The cost of spin 27/2 in Sr³⁺

In atomic units and in the continuum, 35 electrons around a fixed charge 38 have H = Σ (pᵢ²/2 − 38/rᵢ) + Σ 1/rᵢⱼ, with 595 pairs. E is the lowest energy, and E′ the lowest with 31 spins up and 4 down (total spin at least 27/2). Bound Δ = E′ − E.

Final and intermediate bounds are rounded outwards (lower ones down, upper ones up), with their coefficients rounded in the safe direction. Percentages come from the printed numbers.

1. Bare shells. Each spin has n² places at −722/n². Freely filled, the shells hold 2, 8, 18, 7. At spin 27/2 they hold 1, 4, 9, 16, 1 up and 1, 3 down. Without repulsion,
E ≥ −722·(2 + 8/4 + 18/9 + 7/16) = −37183/8 ≥ −4648,
E′ ≥ −722·(2 + 7/4 + 9/9 + 16/16 + 1/25) ≥ −4181.

2. Screened shells. Let v = δ/(e^(δr) − 1). Lowering the centrifugal 1/r² to v² + δv makes −38v solvable (Eckart), with levels −(38/n − nδ/2)²/2 for all ℓ < n. Once n²δ ≥ 76 a level counts as 0, which is higher. The two fillings give at least
S = −(38 − δ/2)² − 4(19 − δ)² − 9(38/3 − 3δ/2)² = −4332 + 532δ − 49δ²/2, if δ ≥ 19/4, which unbinds n = 4 and leaves 7 of the 35 at zero energy;
S′ = −(38 − δ/2)² − (7/2)(19 − δ)² − (9/2)(38/3 − 3δ/2)² − 8(19/2 − 2δ)² = −8303/2 + 646δ − 367δ²/8, if δ ≥ 3.04, which unbinds n = 5 and leaves 1 of the 35 at zero energy.
A cloud with potential Q(1/r − v) turns p²/2 − 38/r into Q/38 of the screened operator plus 1 − Q/38 of the bare one, and each is filled separately.

3. Onsager's inequality. The kernel (1 − e^(−μr))/r < 1/r is positive definite, and completing its square about a potential u(r)/r with u(0) = 0 gives Σ 1/rᵢⱼ ≥ Σ u(rᵢ)/rᵢ − ½∫(u′² + u″²/μ²)dr − 35μ/2. For u = Q(1 − rv) the integral term is Q²(δ + δ³/(5μ²))(15 − π²)/36, and (15 − π²)/36 < 1/7. Here and below, the rows show each energy's best Q from a scan of integers, and one other.
Q = 35, μ = 1.6δ: E ≥ (35/38)S − (3/38)·4648 − (1225/7 + 1225/(35·1.6²) + 35·1.6/2)δ ≥ −4357 + 273.3δ − 22.57δ², at least −3530 for δ = 6.1.
Q = 38, μ = 1.7δ: E ≥ S − (1444/7 + 1444/(35·1.7²) + 35·1.7/2)δ ≥ −4332 + 281.6δ − 24.5δ², at least −3523 for δ = 5.7.
Q = 35, μ = 1.6δ: E′ ≥ (35/38)S′ − (3/38)·4181 − (1225/7 + 1225/(35·1.6²) + 35·1.6/2)δ ≥ −4154 + 378.3δ − 42.26δ², at least −3308 for δ = 4.5.
Q = 38, μ = 1.7δ: E′ ≥ S′ − (1444/7 + 1444/(35·1.7²) + 35·1.7/2)δ ≥ −4152 + 395.6δ − 45.88δ², at least −3300 for δ = 4.3.

4. Trial states. For this bound, take the fillings 1s² 2p⁶ 2s² 3d¹⁰ 3s² 3p⁶ 4f⁷ and 1s² 2p⁶ 2s¹ 3d⁵ 3s¹ 3p³ 4f⁷ 4s¹ 4p³ 4d⁵ 5s¹, which needn't be the atom's own. Average over determinants and drop exchange. By Newton's theorem each pair repels by at most ⟨1/r⟩ of its later member, so each subshell sees a point charge Z* and can be hydrogenic. Within a nodeless one there is a further factor 1 − C(4n, 2n)/16ⁿ, at most 5/8 for 1s, 0.73 for 2p, 0.78 for 3d and 0.81 for 4f. Some combination of hydrogenic 1s, 2s, 3s, 4s and 5s is orthogonal to the 1s, 2s, 3s and 4s already chosen, and serves as 5s with energy at most −Z*²/50; likewise for 2s, 3s, 3p, 4s, 4p and 4d.
1s²: Z* = 38 − 5/16 = 37.6875, energy −2·37.6875²/2 ≤ −1420
2p⁶: Z* = 38 − 2 − 2.5·0.73 = 34.175, energy −6·34.175²/8 ≤ −875
2s²: Z* = 38 − 8 − 0.5 = 29.5, energy −2·29.5²/8 ≤ −217
3d¹⁰: Z* = 38 − 10 − 4.5·0.78 = 24.49, energy −10·24.49²/18 ≤ −333
3s²: Z* = 38 − 20 − 0.5 = 17.5, energy −2·17.5²/18 ≤ −34
3p⁶: Z* = 38 − 22 − 2.5 = 13.5, energy −6·13.5²/18 ≤ −60
4f⁷: Z* = 38 − 28 − 3·0.81 = 7.57, energy −7·7.57²/32 ≤ −12
The sum gives E ≤ −2951.
1s²: Z* = 38 − 5/16 = 37.6875, energy −2·37.6875²/2 ≤ −1420
2p⁶: Z* = 38 − 2 − 2.5·0.73 = 34.175, energy −6·34.175²/8 ≤ −875
2s¹ (1↑, 0↓): Z* = 38 − 8 = 30, energy −30²/8 ≤ −112
3d⁵ (5↑, 0↓): Z* = 38 − 9 − 2·0.78 = 27.44, energy −5·27.44²/18 ≤ −209
3s¹ (1↑, 0↓): Z* = 38 − 14 = 24, energy −24²/18 = −32
3p³ (3↑, 0↓): Z* = 38 − 15 − 1 = 22, energy −3·22²/18 ≤ −80
4f⁷ (7↑, 0↓): Z* = 38 − 18 − 3·0.81 = 17.57, energy −7·17.57²/32 ≤ −67
4s¹ (1↑, 0↓): Z* = 38 − 25 = 13, energy −13²/32 ≤ −5.2
4p³ (3↑, 0↓): Z* = 38 − 26 − 1 = 11, energy −3·11²/32 ≤ −11
4d⁵ (5↑, 0↓): Z* = 38 − 29 − 2 = 7, energy −5·7²/32 ≤ −7.6
5s¹ (1↑, 0↓): Z* = 38 − 34 = 4, energy −4²/50 = −0.32
The sum is −2819.12, and rounding up, E′ ≤ −2819.

Result: Δ ≥ 2951 − 3300 = −349 and Δ ≤ 3523 − 2819 = 704. The first says less than the trivial Δ ≥ 0, so these bounds don't exclude spin 27/2 from the ground state. The interval from 0 to 704 is 151% as wide as the bare value of Δ, which step 1 puts at 4648 − 4181 = 467. A numerical mean field gives −3129 and −2952, so Δ ≈ 177 (uncertified).

Second case. The cost of spin 25/2 in La²²⁺. 35 electrons around a fixed charge 57 have H = Σ (pᵢ²/2 − 57/rᵢ) + Σ 1/rᵢⱼ, with 595 pairs. E is the lowest energy, and E′ the lowest with 30 spins up and 5 down (total spin at least 25/2).

1. Bare shells. Each spin has n² places at −3249/(2n²). Freely filled, the shells hold 2, 8, 18, 7. At spin 25/2 they hold 1, 4, 9, 16 up and 1, 4 down. Without repulsion,
E ≥ −(3249/2)·(2 + 8/4 + 18/9 + 7/16) = −334647/32 ≥ −10458,
E′ ≥ −(3249/2)·(2 + 8/4 + 9/9 + 16/16) = −9747.

2. Screened shells. The two fillings give at least
S = −(57 − δ/2)² − 4(57/2 − δ)² − 9(19 − 3δ/2)² = −9747 + 798δ − 49δ²/2, if δ ≥ 57/8, which unbinds n = 4 and leaves 7 of the 35 at zero energy;
S′ = −(57 − δ/2)² − 4(57/2 − δ)² − (9/2)(19 − 3δ/2)² − 8(57/4 − 2δ)² = −9747 + 1995δ/2 − 371δ²/8.

3. Onsager's inequality. The kernel (1 − e^(−μr))/r < 1/r is positive definite, and completing its square about a potential u(r)/r with u(0) = 0 gives Σ 1/rᵢⱼ ≥ Σ u(rᵢ)/rᵢ − ½∫(u′² + u″²/μ²)dr − 35μ/2.
Q = 35, μ = 1.6δ: E ≥ (35/57)S − (22/57)·10458 − (1225/7 + 1225/(35·1.6²) + 35·1.6/2)δ ≥ −10022 + 273.3δ − 15.05δ², at least −8782 for δ = 9.1.
Q = 39, μ = 1.7δ: E ≥ (13/19)S − (6/19)·10458 − (1521/7 + 1521/(35·1.7²) + 35·1.7/2)δ ≥ −9972 + 283.9δ − 16.77δ², at least −8771 for δ = 8.5.
Q = 35, μ = 1.6δ: E′ ≥ (35/57)S′ − (22/57)·9747 − (1225/7 + 1225/(35·1.6²) + 35·1.6/2)δ ≥ −9747 + 395.8δ − 28.48δ², at least −8372 for δ = 6.9.
Q = 40, μ = 1.7δ: E′ ≥ (40/57)S′ − (17/57)·9747 − (1600/7 + 1600/(35·1.7²) + 35·1.7/2)δ ≥ −9747 + 425.8δ − 32.55δ², at least −8355 for δ = 6.5.

4. Trial states.
1s²: Z* = 57 − 5/16 = 56.6875, energy −2·56.6875²/2 ≤ −3213
2p⁶: Z* = 57 − 2 − 2.5·0.73 = 53.175, energy −6·53.175²/8 ≤ −2120
2s²: Z* = 57 − 8 − 0.5 = 48.5, energy −2·48.5²/8 ≤ −588
3d¹⁰: Z* = 57 − 10 − 4.5·0.78 = 43.49, energy −10·43.49²/18 ≤ −1050
3s²: Z* = 57 − 20 − 0.5 = 36.5, energy −2·36.5²/18 ≤ −148
3p⁶: Z* = 57 − 22 − 2.5 = 32.5, energy −6·32.5²/18 ≤ −352
4f⁷: Z* = 57 − 28 − 3·0.81 = 26.57, energy −7·26.57²/32 ≤ −154
The sum gives E ≤ −7625.
1s²: Z* = 57 − 5/16 = 56.6875, energy −2·56.6875²/2 ≤ −3213
2p⁶: Z* = 57 − 2 − 2.5·0.73 = 53.175, energy −6·53.175²/8 ≤ −2120
2s²: Z* = 57 − 8 − 0.5 = 48.5, energy −2·48.5²/8 ≤ −588
3d⁵ (5↑, 0↓): Z* = 57 − 10 − 2·0.78 = 45.44, energy −5·45.44²/18 ≤ −573
3s¹ (1↑, 0↓): Z* = 57 − 15 = 42, energy −42²/18 = −98
3p³ (3↑, 0↓): Z* = 57 − 16 − 1 = 40, energy −3·40²/18 ≤ −266
4f⁷ (7↑, 0↓): Z* = 57 − 19 − 3·0.81 = 35.57, energy −7·35.57²/32 ≤ −276
4s¹ (1↑, 0↓): Z* = 57 − 26 = 31, energy −31²/32 ≤ −30
4p³ (3↑, 0↓): Z* = 57 − 27 − 1 = 29, energy −3·29²/32 ≤ −78
4d⁵ (5↑, 0↓): Z* = 57 − 30 − 2 = 25, energy −5·25²/32 ≤ −97
The sum gives E′ ≤ −7339.

Result: Δ ≥ 7625 − 8355 = −730 and Δ ≤ 8771 − 7339 = 1432. The first says less than the trivial Δ ≥ 0, so these bounds don't exclude spin 25/2 from the ground state. The interval from 0 to 1432 is 201% as wide as the bare value of Δ, which step 1 puts at 10458 − 9747 = 711. A numerical mean field gives −8012 and −7640, so Δ ≈ 372 (uncertified).